At which order in the interaction does each density-matrix bound fail? Tetrachloromethane (CCl₄), (8e, 8o)

The model geometry is Td, with these bond lengths in Å: each C–Cl 1.77. H is the Coulomb Hamiltonian of 8 electrons in the 8 active orbitals of a ¹A₁ CASSCF/cc-pVDZ solution, with 33 inner orbitals (13 a₁, 4 a₂, 8 b₁, 8 b₂) kept full. The orbitals listed are the canonical Hartree–Fock orbitals of this H. This finite model is defined by its integrals in double precision, and its lower bounds say nothing about the continuum.

Orbitals (C2v labels; main atomic weights):
1 (a₁): σ(C–Cl); C 2s 49%, Cl 3p 47%
2 (a₁): σ(C–Cl); Cl 3p 60%, C 2p 39%
3 (b₁): σ(C–Cl1, C–Cl2); Cl1/Cl2 3p 60%, C 2p 39%
4 (b₂): σ(C–Cl3, C–Cl4); Cl3/Cl4 3p 60%, C 2p 39%
5 (a₁): σ*(C–Cl); Cl 3p 51%, C 2s 43%
6 (a₁): σ*(C–Cl); C 2p 49%, Cl 3p 38%
7 (b₁): σ*(C–Cl1, C–Cl2); C 2p 49%, Cl1/Cl2 3p 36%
8 (b₂): σ*(C–Cl3, C–Cl4); C 2p 49%, Cl3/Cl4 3p 36%

The determinant Φ with occupations |22220000⟩ lies at −1875.8351 hartree. E is H's lowest singlet eigenvalue, in millihartree (mEh) from there, and −E will be called the correlation energy. Now let F be Φ's Fock operator and H(λ) = F + λ(H − F), with integrals again in double precision. E(λ) is its lowest singlet eigenvalue minus ⟨Φ|H(λ)|Φ⟩. How do the lower bounds on E(λ)/λ² depend on λ?

Energy bounds are rounded outwards (lower ones down, upper ones up). The gaps and percentages that follow come from the printed numbers.

⟨H⟩ is linear in the one- and two-electron density matrices (the moments), so its minimum under conditions that every state obeys is a lower bound, here certified in interval arithmetic. The minimizing moments are called the optimum. With annihilators a, occupations n = a†a and their total N, ⟨B†B⟩ ≥ 0 for any linear combination B of monomials aa (D), a†a† (Q) or a†a (G). For aaa (T1) or a†aa (T2), the three-electron terms cancel in ⟨B†B + BB†⟩ ≥ 0. The moments are spin-invariant, and obey the sum rules ⟨X(N − 8)⟩ = ⟨XS_z⟩ = 0 for X = 1 or a†a.

The orbital energies are −969, −655, −655, −655, 222, 342, 342, 342 mEh. As λ → 0, E/λ² tends to the MP2 energy. In it, moving electrons i,j → a,b gives −c(x² + y² − xy)/Δ, with the repulsion integrals x = (i,a|j,b) and y = (i,b|j,a), the rise Δ in orbital energies, and c = 1, 2 or 4 orderings of the indices. The largest terms are:
2,3 → 6,7: (2,6|3,7) = −80 and (2,7|3,6) = −24, so −4×(80² + 24² − 80×24)/1994 = −10.1
2,4 → 6,8: (2,6|4,8) = 80 and (2,8|4,6) = 24, so −4×(80² + 24² − 80×24)/1994 = −10.1
1,2 → 5,6: (1,5|2,6) = 84 and (1,6|2,5) = 33, so −4×(84² + 33² − 84×33)/2188 = −9.8
1,3 → 5,7: (1,5|3,7) = −84 and (1,7|3,5) = −33, so −4×(84² + 33² − 84×33)/2188 = −9.8
1,4 → 5,8: (1,5|4,8) = 84 and (1,8|4,5) = 33, so −4×(84² + 33² − 84×33)/2188 = −9.8
3,4 → 7,8: (3,7|4,8) = −64 and (3,8|4,7) = −8, so −4×(64² + 8² − 64×8)/1994 = −7.3
3,3 → 7,7: (3,7|3,7) = 112, so −112²/1994 = −6.3
From unrounded integrals, all terms add up to −86.98 (uncertified).

Bounds on E/λ², from above by the numerically exact full-CI state Ψ, with each gap as a share of that correlation energy. Pauli caps each spin orbital at one electron, and – was not solved.
λ | weight of Φ | upper | D+Pauli | DQ | DG | DQG | DQG+T1 | DQG+T1+T2
1/32 | 0.99996 | −87.199 | −33663 (38505%) | −529 (507%) | −97.57 (12%) | −94.72 (8.6%) | −88.631 (1.6%) | –
1/16 | 0.99983 | −87.432 | −17116 (19476%) | −532 (508%) | −97.92 (12%) | −95.06 (8.7%) | −88.861 (1.6%) | –
1/8 | 0.9993 | −87.9386 | −8841 (9954%) | −536 (510%) | −98.67 (12%) | −95.78 (8.9%) | −89.365 (1.6%) | −87.9402 (0.0018%)
1/4 | 0.9972 | −89.1082 | −4704 (5179%) | −547 (514%) | −100.37 (13%) | −97.46 (9.4%) | −90.573 (1.6%) | −89.1175 (0.010%)
1/2 | 0.9881 | −92.1406 | −2648 (2774%) | −576 (525%) | −104.64 (14%) | −101.74 (10%) | −93.879 (1.9%) | −92.1998 (0.064%)
1 | 0.939 | −101.915 | −1722 (1590%) | −685 (572%) | −117.67 (15%) | −115.25 (13%) | −105.37 (3.4%) | −102.352 (0.43%)
2 | 0.347 | −164.87 | −1435 (770%) | −1164 (606%) | −186.9 (13%) | −182.50 (11%) | −174.96 (6.1%) | −168.98 (2.5%)
−1/2 | 0.9898 | −85.1619 | −4414 (5083%) | −509 (498%) | −94.19 (11%) | −91.77 (7.8%) | −87.047 (2.2%) | −85.2028 (0.048%)
−1 | 0.954 | −87.306 | −2576 (2851%) | −515 (490%) | −96.82 (11%) | −94.43 (8.2%) | −90.86 (4.1%) | −87.688 (0.44%)
seconds at λ = 1 | – | – | 0.04 | 0.04 | 0.08 | 0.1 | 0.2 | 1.7

If a gap in E goes as λᵖ, then doubling λ multiplies the gap in E/λ² by 2ᵖ⁻².
conditions | λ | p
D+Pauli | 1/32 to 1/16 | 2 + log₂(17028.568/33575.801) = 1.0
DQ | 1/32 to 1/16 | 2 + log₂(444.568/441.801) = 2.0
DG | 1/32 to 1/16 | 2 + log₂(10.488/10.371) = 2.0
DQG | 1/32 to 1/16 | 2 + log₂(7.628/7.521) = 2.0
DQG+T1 | 1/32 to 1/16 | 2 + log₂(1.429/1.432) = 2.0
DQG+T1+T2 | 1/8 to 1/4 | 2 + log₂(0.0093/0.0016) = 4.5
To judge by these couplings: D+Pauli fails already at first order; DQ, DG, DQG and DQG+T1 get the second-order (MP2) term wrong; DQG+T1+T2 has an error that falls much faster than λ².

An eigenvalue is the least value of a condition's mean square over B with coefficients of norm 1. These are uncertified, like the moments below (– if above −10⁻⁵).
λ | 1/8 | 1/4 | 1/2 | 1 | 2 | −1/2 | −1
G at the DQ optimum | −0.044 | −0.17 | −0.56 | −1.8 | −3.0 | −0.43 | −1.1
T1 at the DQG optimum | −0.00011 | −0.00046 | −0.0020 | −0.011 | −0.075 | −0.0011 | −0.0030
T2 at the DQG optimum | −0.00016 | −0.00072 | −0.0034 | −0.018 | −0.11 | −0.0015 | −0.0041

At λ = 1/4, the DQ optimum violates G, for example on orbitals 5 [σ*(C–Cl)] and 7 [σ*(C–Cl1, C–Cl2)]. Take B₁ = a†₅↑a₇↓ and B₂ = a†₇↑a₅↓.
rounded mean of | Ψ | DQ
B₁†B₁ = (1−n₅↑)n₇↓ = n₇↓ − n₅↑n₇↓ | 0.0006 | −0.0003
B₂†B₂ = n₅↓(1−n₇↑) = n₅↓ − n₅↓n₇↑ | 0.0006 | −0.0003
B₁†B₂ = a†₇↓a₅↑a†₇↑a₅↓ = −a†₇↑a†₇↓a₅↓a₅↑ | −0.0002 | −0.0025
The last column's −0.0003 for B₁ is already impossible, and the cross term makes it worse. For B = B₁ + B₂, ⟨B†B⟩ = −0.0003 − 0.0003 − 2×0.0025 = −0.0056, against 0.0008 in Ψ.

At λ = 1/4, the DQG optimum violates T1, for example on orbitals 1 [σ(C–Cl)], 3 [σ(C–Cl1, C–Cl2)], 5 [σ*(C–Cl)], 7 [σ*(C–Cl1, C–Cl2)] and 8 [σ*(C–Cl3, C–Cl4)]. Take B₁ = a₈↓a₅↑a₃↑ and B₂ = a₈↓a₇↑a₁↑ (braces are anticommutators).
rounded mean of | Ψ | DQG
{B₁†, B₁} = n₃↑n₅↑n₈↓ + (1−n₃↑)(1−n₅↑)(1−n₈↓) = 1 − n₃↑ − n₅↑ − n₈↓ + n₃↑n₅↑ + n₃↑n₈↓ + n₅↑n₈↓ | 0.00069 | 0.00072
{B₂†, B₂} = n₁↑n₇↑n₈↓ + (1−n₁↑)(1−n₇↑)(1−n₈↓) | 0.00046 | 0.00008
{B₁†, B₂} = [n₈↓ + (1−n₈↓)]a†₃↑a†₅↑a₇↑a₁↑ = a†₃↑a†₅↑a₇↑a₁↑ | 0.00048 | 0.00042
In the last column the cross term's size exceeds the Cauchy–Schwarz limit √(0.00072×0.00008) = 0.00024. For B = B₁ − 2B₂, ⟨B†B + BB†⟩ = 0.00072 + 4×0.00008 − 4×0.00042 = −0.00064, against 0.00061 in Ψ.

At λ = 1/4, the DQG optimum violates T2, for example on orbitals 1 [σ(C–Cl)], 3 [σ(C–Cl1, C–Cl2)], 5 [σ*(C–Cl)], 7 [σ*(C–Cl1, C–Cl2)] and 8 [σ*(C–Cl3, C–Cl4)]. Take B₁ = a†₇↓a₈↓a₅↑ and B₂ = a†₃↓a₈↓a₁↑.
rounded mean of | Ψ | DQG
{B₁†, B₁} = n₅↑(1−n₇↓)n₈↓ + (1−n₅↑)n₇↓(1−n₈↓) = n₇↓ − n₅↑n₇↓ + n₅↑n₈↓ − n₇↓n₈↓ | 0.00064 | 0.00061
{B₂†, B₂} = n₁↑(1−n₃↓)n₈↓ + (1−n₁↑)n₃↓(1−n₈↓) | 0.00040 | 0.00006
{B₁†, B₂} = [n₈↓ + (1−n₈↓)]a†₃↓a†₅↑a₇↓a₁↑ = a†₃↓a†₅↑a₇↓a₁↑ | 0.00036 | 0.00036
In the last column the cross term's size exceeds the Cauchy–Schwarz limit √(0.00061×0.00006) = 0.00019. For B = B₁ − 2B₂, ⟨B†B + BB†⟩ = 0.00061 + 4×0.00006 − 4×0.00036 = −0.00059, against 0.00080 in Ψ.

At λ = 2, the DQ optimum violates G, for example on orbitals 1 [σ(C–Cl)] and 5 [σ*(C–Cl)]. Take B₁ = a†₅↑a₁↓ and B₂ = a†₁↑a₅↓.
rounded mean of | Ψ | DQ
B₁†B₁ = n₁↓(1−n₅↑) = n₁↓ − n₁↓n₅↑ | 0.735 | −0.262
B₂†B₂ = (1−n₁↑)n₅↓ = n₅↓ − n₁↑n₅↓ | 0.135 | −0.262
B₁†B₂ = a†₁↓a₅↑a†₁↑a₅↓ = −a†₁↑a†₁↓a₅↓a₅↑ | 0.204 | 1.238
The last column's −0.262 for B₁ is already impossible, and the cross term makes it worse. For B = B₁ − B₂, ⟨B†B⟩ = −0.262 − 0.262 − 2×1.238 = −3.000, against 0.462 in Ψ.

At λ = −1, the DG optimum violates Q, for example on orbitals 3 [σ(C–Cl1, C–Cl2)], 4 [σ(C–Cl3, C–Cl4)] and 7 [σ*(C–Cl1, C–Cl2)]. Take B₁ = a†₇↑a†₇↓, B₂ = a†₄↑a†₄↓ and B₃ = a†₃↑a†₃↓.
rounded mean of | Ψ | DG
B₁†B₁ = (1−n₇↑)(1−n₇↓) = 1 − n₇↑ − n₇↓ + n₇↑n₇↓ | 0.9786 | 0.9784
B₂†B₂ = (1−n₄↑)(1−n₄↓) = 1 − n₄↑ − n₄↓ + n₄↑n₄↓ | 0.0039 | 0.0043
B₃†B₃ = (1−n₃↑)(1−n₃↓) = 1 − n₃↑ − n₃↓ + n₃↑n₃↓ | 0.0039 | 0.0043
B₁†B₂ = a₇↓a₇↑a†₄↑a†₄↓ = a†₄↑a†₄↓a₇↓a₇↑ | 0.0045 | 0.0153
B₁†B₃ = a₇↓a₇↑a†₃↑a†₃↓ = a†₃↑a†₃↓a₇↓a₇↑ | 0.0557 | 0.0646
B₂†B₃ = a₄↓a₄↑a†₃↑a†₃↓ = a†₃↑a†₃↓a₄↓a₄↑ | 0.0007 | −0.0016
For B = B₁ − 5B₂ − 11B₃, the last column gives ⟨B†B⟩ = 0.9784 + 25×0.0043 + 121×0.0043 − 10×0.0153 − 22×0.0646 − 110×0.0016 = −0.1440, against 0.3546 in Ψ.

The DQ gap is 37 times the DG gap with repulsion (λ = 1), and 45 times it with attraction (λ = −1).